Bounds on the energy as the distance changes

Example 1: SCl at 1.97 Å (doublet), in cc-pVDZ

SCl, with its nuclei 1.97 Å apart along z. We keep 13 electrons in 26 localized ROHF/cc-pVDZ orbitals of the doublet, and freeze 20 core electrons. They are 6 filled, 1 half filled, 1 empty valence and 18 outer. We vary the distance, and find the orbitals anew at each point.

At each point H is the Hamiltonian in those orbitals, defined by its integrals rounded to doubles, and E₀ is its lowest doublet energy, in this finite basis and not the continuum. Energies are in millihartree, measured from −856.99684 hartree. Hartree–Fock means the solution that our iterations reach, which need not be the lowest. Bounds are proved, rounding errors included, and other numbers are only computed. The bounds are rounded outwards, and the windows between them come from the printed numbers. A solve can stop short of its optimum, usually by under 0.1 millihartree, so two solves of the same program can differ slightly.

A lower bound L comes from a semidefinite program that writes H − L as a sum of squares, plus terms that vanish at this electron number and spin. The P, Q and G conditions supply the squares O†O in which O is a sum of terms a_p a_q (P), of terms a†_p a†_q (Q), or of terms a†_p a_q and a constant (G). The T2′ condition supplies (C + u)†(C + u) + (C + v)(C + v)†, whose three-body parts cancel. Here C is a sum of cubic terms a†_p a_q a_r, and u and v are sums of single annihilators. The T1 condition supplies C†C + CC† with C a sum of terms a_p a_q a_r. We take the state with S_z = S, and call cubic terms doublet or quartet as they change S_z by ½ or 3/2. The quartet part of T2′ has no u or v, so it is plain T2. The dual program minimizes the energy over one- and two-electron density matrices that give the vanishing terms a zero mean and no allowed square a negative one. No real state need have these relaxed density matrices. A square's mean is a quadratic form in its coefficients, so each condition says that this form's matrix has no negative eigenvalue. To write it, we normal-order the terms with respect to Hartree–Fock, and count distinct products of spin-orbital operators as orthonormal.

In the tables of lower bounds, each row adds its own conditions to P, Q and G. T2′ there means its doublet part. Some rows restrict the index triples pqr of C, but not u and v. Occupied means filled or half filled in Hartree–Fock, and outer orbitals are the empty ones beyond the valence shells. Before the bound comes the lowest eigenvalue of the added matrix at the relaxed density matrices of P, Q and G (in the last row, of T1 and the T2 quartet at those of T2′), in thousandths. A negative eigenvalue is a violation, and any above −0.05 is shown as 0. The charge is the net charge of Cl, from intrinsic atomic orbitals (built on a minimal ANO-RCC basis), with each outer orbital counted on its own atom.

Upper bounds come from selected-CI trial states of up to about a million determinants. For each state we try two or more choices of orbitals and starting point, suggested by a rough solve with the whole T2′ doublet, and keep the most promising. The number in brackets after each upper bound is the state's second-order perturbation correction, which estimates how far the bound is from the truth, unless the search has missed a lower state. Where a second-order correction has too many terms to sum, we estimate it from a random sample of them. After the rough solve, each solve starts near the trial state's density matrices or from an earlier solution, so a relaxed value that hardly affects the lower bound can stay too close to the trial state's.

To gauge the correlation, we look at some of the strongest pair excitations, which move both electrons of a filled orbital i to an empty one a. Each couples to Hartree–Fock by K = (ia|ia) and lies Δ above it, so mixing in that one alone changes the energy by Δ/2 − √(Δ²/4 + K²). We also test some standard approximations, for the same H, against the bounds, and round them towards the bounds. The Hartree–Fock and coupled-cluster equations have several solutions, and we give the ones that our iterations reach. Our Hartree–Fock solution need not be the lowest, and the approximations' errors depend on it. A leading U means that the method starts from unrestricted Hartree–Fock. Such a method mixes spins, so it may describe a lower state of another spin. We seek an unrestricted Hartree–Fock solution from ten random starts, go on with the most promising, and give it wherever it converges to more than 0.1 below the restricted one. We discard a search that doesn't converge, even if it has already gone far lower.

At 1.73 Å.
Hartree–Fock gives 50.3, and unrestricted 45.5 with ⟨S²⟩ = 0.76.
Pair excitations: σ(S–Cl) → σ*(S–Cl) has K = 98 and Δ = 1886, which give −5.1; px(Cl) → outer dx²−y²(Cl) has K = 91 and Δ = 2067, which give −4.0.
Approximations: MP2 −196.4, CCSD −220.2, CCSD(T) −226.3, UMP2 −195.2, UCCSD −220.4, UCCSD(T) −226.2.
The trial state has the natural occupations …, 1.95, 1.95, 1.00, 0.04, 0.02, … and the charge 0.02, and gives E₀ ≤ −224.8 (−2.4).
conditions | T2′ triples | lowest eigenvalue | E₀ ≥ | window | relaxed charge
P, Q and G alone | 0 | – | −343.3 | 118.5 | 0.05
T1 | – | −15.7 | −325.0 | 100.2 | 0.05
T2′ with p occupied | 4732 | −42.0 | −284.9 | 60.1 | 0.05
T2′ with q or r occupied | 8190 | −31.8 | −244.4 | 19.6 | 0.02
T2′ with at most one outer index | 3968 | −28.9 | −267.8 | 43.0 | 0.02
T2′ in full | 17576 | −46.8 | −231.4 | 6.6 | 0.03
T2′, T1 and the T2 quartet | – | −0.2 | −231.4 | 6.6 | 0.03
Too high: MP2 by at least 28.4, CCSD by at least 4.6, UMP2 by at least 29.6 and UCCSD by at least 4.4. Between the bounds or within 0.1 of them: CCSD(T) and UCCSD(T).

At 1.97 Å.
Hartree–Fock gives 0.0, and unrestricted −4.5 with ⟨S²⟩ = 0.76.
Pair excitations: σ(S–Cl) → σ*(S–Cl) has K = 108 and Δ = 1271, which give −9.1; px(Cl) → outer dx²−y²(Cl) has K = 91 and Δ = 2071, which give −4.0.
Approximations: MP2 −245.6, CCSD −272.6, CCSD(T) −279.3, UMP2 −244.7, UCCSD −272.7, UCCSD(T) −279.3.
The trial state has the natural occupations …, 1.95, 1.93, 1.00, 0.06, 0.02, … and the charge −0.05, and gives E₀ ≤ −278.6 (−2.0).
conditions | T2′ triples | lowest eigenvalue | E₀ ≥ | window | relaxed charge
P, Q and G alone | 0 | – | −393.9 | 115.3 | −0.01
T1 | – | −16.6 | −376.9 | 98.3 | −0.01
T2′ with p occupied | 4732 | −45.8 | −342.9 | 64.3 | −0.02
T2′ with q or r occupied | 8190 | −35.9 | −298.4 | 19.8 | −0.04
T2′ with at most one outer index | 3968 | −33.9 | −317.9 | 39.3 | −0.04
T2′ in full | 17576 | −49.7 | −285.3 | 6.7 | −0.04
T2′, T1 and the T2 quartet | – | 0 | −285.3 | 6.7 | −0.04
Too high: MP2 by at least 33.0, CCSD by at least 6.0, UMP2 by at least 33.9 and UCCSD by at least 5.9. Between the bounds or within 0.1 of them: CCSD(T) and UCCSD(T).

At 2.30 Å.
Hartree–Fock gives 19.0, and unrestricted 13.1 with ⟨S²⟩ = 0.89.
Pair excitations: σ(S–Cl) → σ*(S–Cl) has K = 119 and Δ = 739, which give −18.7; px(S) → outer dxy(S) has K = 82 and Δ = 1683, which give −4.0.
Approximations: MP2 −227.5, CCSD −258.3, CCSD(T) −266.6, UMP2 −222.1, UCCSD −258.4, UCCSD(T) −266.3.
The trial state has the natural occupations …, 1.95, 1.89, 1.00, 0.11, 0.02, … and the charge −0.11, and gives E₀ ≤ −267.0 (−1.7).
conditions | T2′ triples | lowest eigenvalue | E₀ ≥ | window | relaxed charge
P, Q and G alone | 0 | – | −381.1 | 114.1 | −0.06
T1 | – | −20.7 | −365.9 | 98.9 | −0.06
T2′ with p occupied | 4732 | −52.8 | −338.0 | 71.0 | −0.07
T2′ with q or r occupied | 8190 | −41.6 | −288.6 | 21.6 | −0.10
T2′ with at most one outer index | 3968 | −40.5 | −304.0 | 37.0 | −0.09
T2′ in full | 17576 | −59.1 | −274.5 | 7.5 | −0.10
T2′, T1 and the T2 quartet | – | −0.7 | −274.4 | 7.4 | −0.10
Too high: MP2 by at least 39.5, CCSD by at least 8.7, CCSD(T) by at least 0.4, UMP2 by at least 44.9, UCCSD by at least 8.6 and UCCSD(T) by at least 0.7.

At 2.70 Å.
Hartree–Fock gives 71.0, and unrestricted 27.4 with ⟨S²⟩ = 1.53.
Pair excitations: σ(S–Cl) → σ*(S–Cl) has K = 129 and Δ = 411, which give −37.1; px(S) → outer dxy(S) has K = 82 and Δ = 1680, which give −4.0.
Approximations: MP2 −182.1, CCSD −218.9, CCSD(T) −230.9, UMP2 −177.4, UCCSD −220.2, UCCSD(T) −227.4.
The trial state has the natural occupations …, 1.95, 1.74, 1.00, 0.26, 0.02, … and the charge −0.10, and gives E₀ ≤ −232.9 (−1.1).
conditions | T2′ triples | lowest eigenvalue | E₀ ≥ | window | relaxed charge
P, Q and G alone | 0 | – | −349.9 | 117.0 | −0.07
T1 | – | −27.0 | −336.7 | 103.8 | −0.06
T2′ with p occupied | 4732 | −60.1 | −314.0 | 81.1 | −0.07
T2′ with q or r occupied | 8190 | −47.6 | −259.9 | 27.0 | −0.09
T2′ with at most one outer index | 3968 | −56.3 | −270.3 | 37.4 | −0.11
T2′ in full | 17576 | −73.1 | −242.4 | 9.5 | −0.09
T2′, T1 and the T2 quartet | – | −3.8 | −241.8 | 8.9 | −0.09
Too high: MP2 by at least 50.8, CCSD by at least 14.0, CCSD(T) by at least 2.0, UMP2 by at least 55.5, UCCSD by at least 12.7 and UCCSD(T) by at least 5.5.

At 3.25 Å.
Hartree–Fock gives 135.6, and unrestricted 29.0 with ⟨S²⟩ = 1.72.
Pair excitations: σ(S–Cl) → σ*(S–Cl) has K = 141 and Δ = 216, which give −69.6; px(S) → outer dxy(S) has K = 82 and Δ = 1678, which give −4.0.
Approximations: MP2 −135.1, CCSD −196.9, CCSD(T) −206.3, UMP2 −167.0, UCCSD −203.0, UCCSD(T) −205.9.
The trial state has the natural occupations …, 1.96, 1.38, 0.99, 0.62, 0.01, … and the charge −0.03, and gives E₀ ≤ −209.2 (−0.76).
conditions | T2′ triples | lowest eigenvalue | E₀ ≥ | window | relaxed charge
P, Q and G alone | 0 | – | −327.9 | 118.7 | −0.05
T1 | – | −14.0 | −317.4 | 108.2 | −0.05
T2′ with p occupied | 4732 | −59.3 | −299.8 | 90.6 | −0.05
T2′ with q or r occupied | 8190 | −55.1 | −245.8 | 36.6 | −0.06
T2′ with at most one outer index | 3968 | −65.8 | −249.4 | 40.2 | −0.07
T2′ in full | 17576 | −82.2 | −222.7 | 13.5 | −0.06
T2′, T1 and the T2 quartet | – | −5.7 | −220.8 | 11.6 | −0.06
Too high: MP2 by at least 74.1, CCSD by at least 12.3, CCSD(T) by at least 2.9, UMP2 by at least 42.2, UCCSD by at least 6.2 and UCCSD(T) by at least 3.3.

At 3.85 Å.
Hartree–Fock gives 183.8. Our unrestricted search doesn't converge to a solution more than 0.1 lower here, so we discard it, however low it has gone.
Pair excitations: σ(S–Cl) → σ*(S–Cl) has K = 155 and Δ = 128, which give −103.7; s(S) → σ*(S–Cl) has K = 68 and Δ = 1123, which give −4.1.
Approximations: MP2 −116.0, CCSD −162.7, CCSD(T) −212.3.
The trial state has the natural occupations …, 1.96, 1.00, 0.99, 0.99, 0.01, … and the charge 0.00, and gives E₀ ≤ −203.9 (−0.38).
conditions | T2′ triples | lowest eigenvalue | E₀ ≥ | window | relaxed charge
P, Q and G alone | 0 | – | −320.9 | 117.0 | −0.05
T1 | – | −14.0 | −311.4 | 107.5 | −0.04
T2′ with p occupied | 4732 | −45.1 | −295.7 | 91.8 | −0.05
T2′ with q or r occupied | 8190 | −43.0 | −244.3 | 40.4 | −0.05
T2′ with at most one outer index | 3968 | −50.3 | −245.9 | 42.0 | −0.06
T2′ in full | 17576 | −66.4 | −220.6 | 16.7 | −0.04
T2′, T1 and the T2 quartet | – | −5.1 | −218.2 | 14.3 | −0.04
Too high: MP2 by at least 87.9 and CCSD by at least 41.2. Between the bounds or within 0.1 of them: CCSD(T).

At 4.70 Å.
Hartree–Fock gives 220.9, and unrestricted 29.1 with ⟨S²⟩ = 1.76.
Pair excitations: σ(S–Cl) → σ*(S–Cl) has K = 172 and Δ = 80, which give −136.6; s(S) → σ*(S–Cl) has K = 67 and Δ = 1106, which give −4.0.
Approximations: MP2 −130.5, CCSD −156.3, CCSD(T) −229.8, UMP2 −164.7, UCCSD −200.3, UCCSD(T) −202.5.
The trial state has the natural occupations …, 1.96, 1.00, 0.99, 0.99, 0.01, … and the charge 0.00, and gives E₀ ≤ −203.0 (−0.32).
conditions | T2′ triples | lowest eigenvalue | E₀ ≥ | window | relaxed charge
P, Q and G alone | 0 | – | −318.2 | 115.2 | −0.04
T1 | – | −13.9 | −309.0 | 106.0 | −0.04
T2′ with p occupied | 4732 | −38.7 | −293.7 | 90.7 | −0.05
T2′ with q or r occupied | 8190 | −41.6 | −243.5 | 40.5 | −0.05
T2′ with at most one outer index | 3968 | −45.1 | −244.7 | 41.7 | −0.06
T2′ in full | 17576 | −62.1 | −219.9 | 16.9 | −0.04
T2′, T1 and the T2 quartet | – | −5.1 | −217.4 | 14.4 | −0.04
Too low: CCSD(T) by at least 12.4. Too high: MP2 by at least 72.5, CCSD by at least 46.7, UMP2 by at least 38.3, UCCSD by at least 2.7 and UCCSD(T) by at least 0.5.

The best bounds put the energy relative to 1.97 Å in these intervals.
point | at least | at most
1.73 Å | 47.2 | 60.5
2.30 Å | 4.2 | 18.3
2.70 Å | 36.8 | 52.4
3.25 Å | 57.8 | 76.1
3.85 Å | 60.4 | 81.4
4.70 Å | 61.2 | 82.3
They prove that 1.97 Å is the lowest of these points.

Example 2: SiN at 1.57 Å (doublet), in 6-31G

The definitions and methods carry over from above, with every symbol now referring to this example.

SiN, with its nuclei 1.57 Å apart along z. We keep 9 electrons in 16 localized ROHF/6-31G orbitals of the doublet, and freeze 12 core electrons. They are 4 filled, 1 half filled, 3 empty valence and 8 outer. We vary the distance, and find the orbitals anew at each point.

Energies are in millihartree, measured from −343.18209 hartree.

The charge is the net charge of N, from intrinsic atomic orbitals (built on a minimal ANO-RCC basis), with each outer orbital counted on its own atom.

Our Hartree–Fock solution need not be the lowest, and the approximations' errors depend on it.

At 1.38 Å.
Hartree–Fock gives 58.6, and unrestricted 50.8 with ⟨S²⟩ = 0.89.
Pair excitations: πy(Si–N) → πy*(Si–N) has K = 107 and Δ = 747, which give −15.0; s(Si) → πx*(Si–N) has K = 62 and Δ = 806, which give −4.7.
Approximations: MP2 −87.2, CCSD −106.4, CCSD(T) −112.6, UMP2 −82.9, UCCSD −106.1, UCCSD(T) −111.8.
The trial state has the natural occupations …, 1.92, 1.92, 1.03, 0.09, 0.09, … and the charge −0.41, and gives E₀ ≤ −114.6 (0.00).
conditions | T2′ triples | lowest eigenvalue | E₀ ≥ | window | relaxed charge
P, Q and G alone | 0 | – | −156.2 | 41.6 | −0.39
T2 quartet | – | −24.3 | −142.2 | 27.6 | −0.39
T2′ with a repeated index | 736 | −23.7 | −149.6 | 35.0 | −0.40
T2′ with no outer index | 512 | −34.0 | −143.9 | 29.3 | −0.40
T2′ with at most one outer index | 2048 | −42.0 | −121.3 | 6.7 | −0.41
T2′ in full | 4096 | −45.5 | −116.7 | 2.1 | −0.41
T2′, T1 and the T2 quartet | – | −0.6 | −116.7 | 2.1 | −0.41
Too high: MP2 by at least 27.4, CCSD by at least 8.2, CCSD(T) by at least 2.0, UMP2 by at least 31.7, UCCSD by at least 8.5 and UCCSD(T) by at least 2.8.

At 1.57 Å.
Hartree–Fock gives 0.0, and unrestricted −19.0 with ⟨S²⟩ = 1.32.
Pair excitations: πy(Si–N) → πy*(Si–N) has K = 111 and Δ = 605, which give −19.7; s(Si) → πx*(Si–N) has K = 61 and Δ = 799, which give −4.6.
Approximations: MP2 −167.8, CCSD −181.4, CCSD(T) −190.6, UMP2 −144.3, UCCSD −181.1, UCCSD(T) −187.8.
The trial state has the natural occupations …, 1.89, 1.89, 1.03, 0.11, 0.11, … and the charge −0.34, and gives E₀ ≤ −193.2 (0.00).
conditions | T2′ triples | lowest eigenvalue | E₀ ≥ | window | relaxed charge
P, Q and G alone | 0 | – | −240.5 | 47.3 | −0.32
T2 quartet | – | −30.8 | −226.9 | 33.7 | −0.32
T2′ with a repeated index | 736 | −26.5 | −233.5 | 40.3 | −0.33
T2′ with no outer index | 512 | −40.7 | −225.5 | 32.3 | −0.33
T2′ with at most one outer index | 2048 | −49.5 | −201.2 | 8.0 | −0.33
T2′ in full | 4096 | −53.1 | −196.0 | 2.8 | −0.33
T2′, T1 and the T2 quartet | – | −0.9 | −195.8 | 2.6 | −0.33
Too high: MP2 by at least 25.4, CCSD by at least 11.8, CCSD(T) by at least 2.6, UMP2 by at least 48.9, UCCSD by at least 12.1 and UCCSD(T) by at least 5.4.

At 1.85 Å.
Hartree–Fock gives 37.6, and unrestricted −30.9 with ⟨S²⟩ = 2.14.
Pair excitations: πy(Si–N) → πy*(Si–N) has K = 119 and Δ = 440, which give −30.1; s(Si) → πx*(Si–N) has K = 60 and Δ = 786, which give −4.6.
Approximations: MP2 −169.2, CCSD −167.3, CCSD(T) −182.9, UMP2 −115.8, UCCSD −171.3, UCCSD(T) −178.5.
The trial state has the natural occupations …, 1.83, 1.83, 1.02, 0.17, 0.17, … and the charge −0.25, and gives E₀ ≤ −185.9 (0.00).
conditions | T2′ triples | lowest eigenvalue | E₀ ≥ | window | relaxed charge
P, Q and G alone | 0 | – | −245.4 | 59.5 | −0.26
T2 quartet | – | −34.5 | −233.4 | 47.5 | −0.26
T2′ with a repeated index | 736 | −26.3 | −237.7 | 51.8 | −0.27
T2′ with no outer index | 512 | −54.0 | −226.2 | 40.3 | −0.27
T2′ with at most one outer index | 2048 | −60.0 | −198.3 | 12.4 | −0.26
T2′ in full | 4096 | −64.0 | −191.3 | 5.4 | −0.26
T2′, T1 and the T2 quartet | – | −2.3 | −191.0 | 5.1 | −0.26
Too high: MP2 by at least 16.7, CCSD by at least 18.6, CCSD(T) by at least 3.0, UMP2 by at least 70.1, UCCSD by at least 14.6 and UCCSD(T) by at least 7.4.

At 2.20 Å.
Hartree–Fock gives 133.5, and unrestricted −28.1 with ⟨S²⟩ = 2.60.
Pair excitations: πy(Si–N) → πy*(Si–N) has K = 131 and Δ = 296, which give −49.6; s(Si) → πx*(Si–N) has K = 58 and Δ = 768, which give −4.4.
Approximations: MP2 −133.4, CCSD −108.6, CCSD(T) −131.0, UMP2 −82.9, UCCSD −121.3, UCCSD(T) −127.1.
The trial state has the natural occupations …, 1.88, 1.63, 0.97, 0.36, 0.12, … and the charge −0.25, and gives E₀ ≤ −146.0 (0.00).
conditions | T2′ triples | lowest eigenvalue | E₀ ≥ | window | relaxed charge
P, Q and G alone | 0 | – | −205.6 | 59.6 | −0.20
T2 quartet | – | −22.9 | −195.4 | 49.4 | −0.20
T2′ with a repeated index | 736 | −32.7 | −197.3 | 51.3 | −0.21
T2′ with no outer index | 512 | −56.3 | −187.4 | 41.4 | −0.22
T2′ with at most one outer index | 2048 | −64.7 | −161.1 | 15.1 | −0.24
T2′ in full | 4096 | −66.6 | −153.1 | 7.1 | −0.24
T2′, T1 and the T2 quartet | – | −3.4 | −152.8 | 6.8 | −0.24
Too high: MP2 by at least 12.6, CCSD by at least 37.4, CCSD(T) by at least 15.0, UMP2 by at least 63.1, UCCSD by at least 24.7 and UCCSD(T) by at least 18.9.

At 2.60 Å.
Hartree–Fock gives 231.3, and unrestricted −29.2 with ⟨S²⟩ = 2.72.
Pair excitations: πy(Si–N) → πy*(Si–N) has K = 151 and Δ = 169, which give −88.5; πx(Si–N) → πy*(Si–N) has K = 12 and Δ = −7, which give −16.0.
Approximations: MP2 −114.8, CCSD −86.9, CCSD(T) −90.5, UMP2 −74.4, UCCSD −94.8, UCCSD(T) −96.2.
The trial state has the natural occupations …, 1.72, 1.34, 0.99, 0.65, 0.28, … and the charge −0.15, and gives E₀ ≤ −111.6 (0.00).
conditions | T2′ triples | lowest eigenvalue | E₀ ≥ | window | relaxed charge
P, Q and G alone | 0 | – | −165.0 | 53.4 | −0.15
T2 quartet | – | −31.4 | −156.5 | 44.9 | −0.14
T2′ with a repeated index | 736 | −45.2 | −156.7 | 45.1 | −0.15
T2′ with no outer index | 512 | −73.3 | −150.6 | 39.0 | −0.15
T2′ with at most one outer index | 2048 | −81.7 | −127.2 | 15.6 | −0.16
T2′ in full | 4096 | −82.4 | −119.0 | 7.4 | −0.16
T2′, T1 and the T2 quartet | – | −5.1 | −118.6 | 7.0 | −0.16
Too high: CCSD by at least 24.7, CCSD(T) by at least 21.1, UMP2 by at least 37.2, UCCSD by at least 16.8 and UCCSD(T) by at least 15.4. Between the bounds or within 0.1 of them: MP2.

At 3.15 Å.
Hartree–Fock gives 317.3, and unrestricted −31.1 with ⟨S²⟩ = 2.75.
Pair excitations: πx(Si–N) → πx*(Si–N) has K = 170 and Δ = 88, which give −131.6; s(Si) → pz(Si) has K = 81 and Δ = 658, which give −9.8.
Approximations: MP2 −144.5, UMP2 −73.5, UCCSD −90.1, UCCSD(T) −90.5. Our CCSD iterations don't converge.
The trial state has the natural occupations …, 1.41, 1.12, 0.99, 0.88, 0.59, … and the charge −0.04, and gives E₀ ≤ −94.4 (−0.01).
conditions | T2′ triples | lowest eigenvalue | E₀ ≥ | window | relaxed charge
P, Q and G alone | 0 | – | −136.0 | 41.6 | −0.10
T2 quartet | – | −35.9 | −129.2 | 34.8 | −0.09
T2′ with a repeated index | 736 | −47.9 | −127.8 | 33.4 | −0.10
T2′ with no outer index | 512 | −86.1 | −126.2 | 31.8 | −0.10
T2′ with at most one outer index | 2048 | −92.8 | −106.8 | 12.4 | −0.08
T2′ in full | 4096 | −93.8 | −99.5 | 5.1 | −0.07
T2′, T1 and the T2 quartet | – | −5.8 | −98.8 | 4.4 | −0.07
Too low: MP2 by at least 45.7. Too high: UMP2 by at least 20.9, UCCSD by at least 4.3 and UCCSD(T) by at least 3.9.

At 3.85 Å.
Hartree–Fock gives 341.4. Our unrestricted search doesn't converge to a solution more than 0.1 lower here, so we discard it, however low it has gone.
Pair excitations: πy(Si–N) → πy*(Si–N) has K = 174 and Δ = 113, which give −126.4; πy(Si–N) → πx*(Si–N) has K = 12 and Δ = −2, which give −13.0.
Approximations: MP2 −2.6. Our CCSD iterations don't converge.
The trial state has the natural occupations …, 1.17, 1.03, 1.00, 0.96, 0.82, … and the charge −0.01, and gives E₀ ≤ −90.1 (0.00).
conditions | T2′ triples | lowest eigenvalue | E₀ ≥ | window | relaxed charge
P, Q and G alone | 0 | – | −123.1 | 33.0 | −0.07
T2 quartet | – | −32.3 | −118.0 | 27.9 | −0.06
T2′ with a repeated index | 736 | −41.8 | −114.9 | 24.8 | −0.07
T2′ with no outer index | 512 | −78.5 | −115.4 | 25.3 | −0.06
T2′ with at most one outer index | 2048 | −83.1 | −99.5 | 9.4 | −0.05
T2′ in full | 4096 | −86.3 | −93.8 | 3.7 | −0.02
T2′, T1 and the T2 quartet | – | −5.3 | −92.8 | 2.7 | −0.02
Too high: MP2 by at least 87.5.

The best bounds put the energy relative to 1.57 Å in these intervals.
point | at least | at most
1.38 Å | 76.5 | 81.2
1.85 Å | 2.2 | 9.9
2.20 Å | 40.4 | 49.8
2.60 Å | 74.6 | 84.2
3.15 Å | 94.4 | 101.4
3.85 Å | 100.4 | 105.7
They prove that 1.57 Å is the lowest of these points.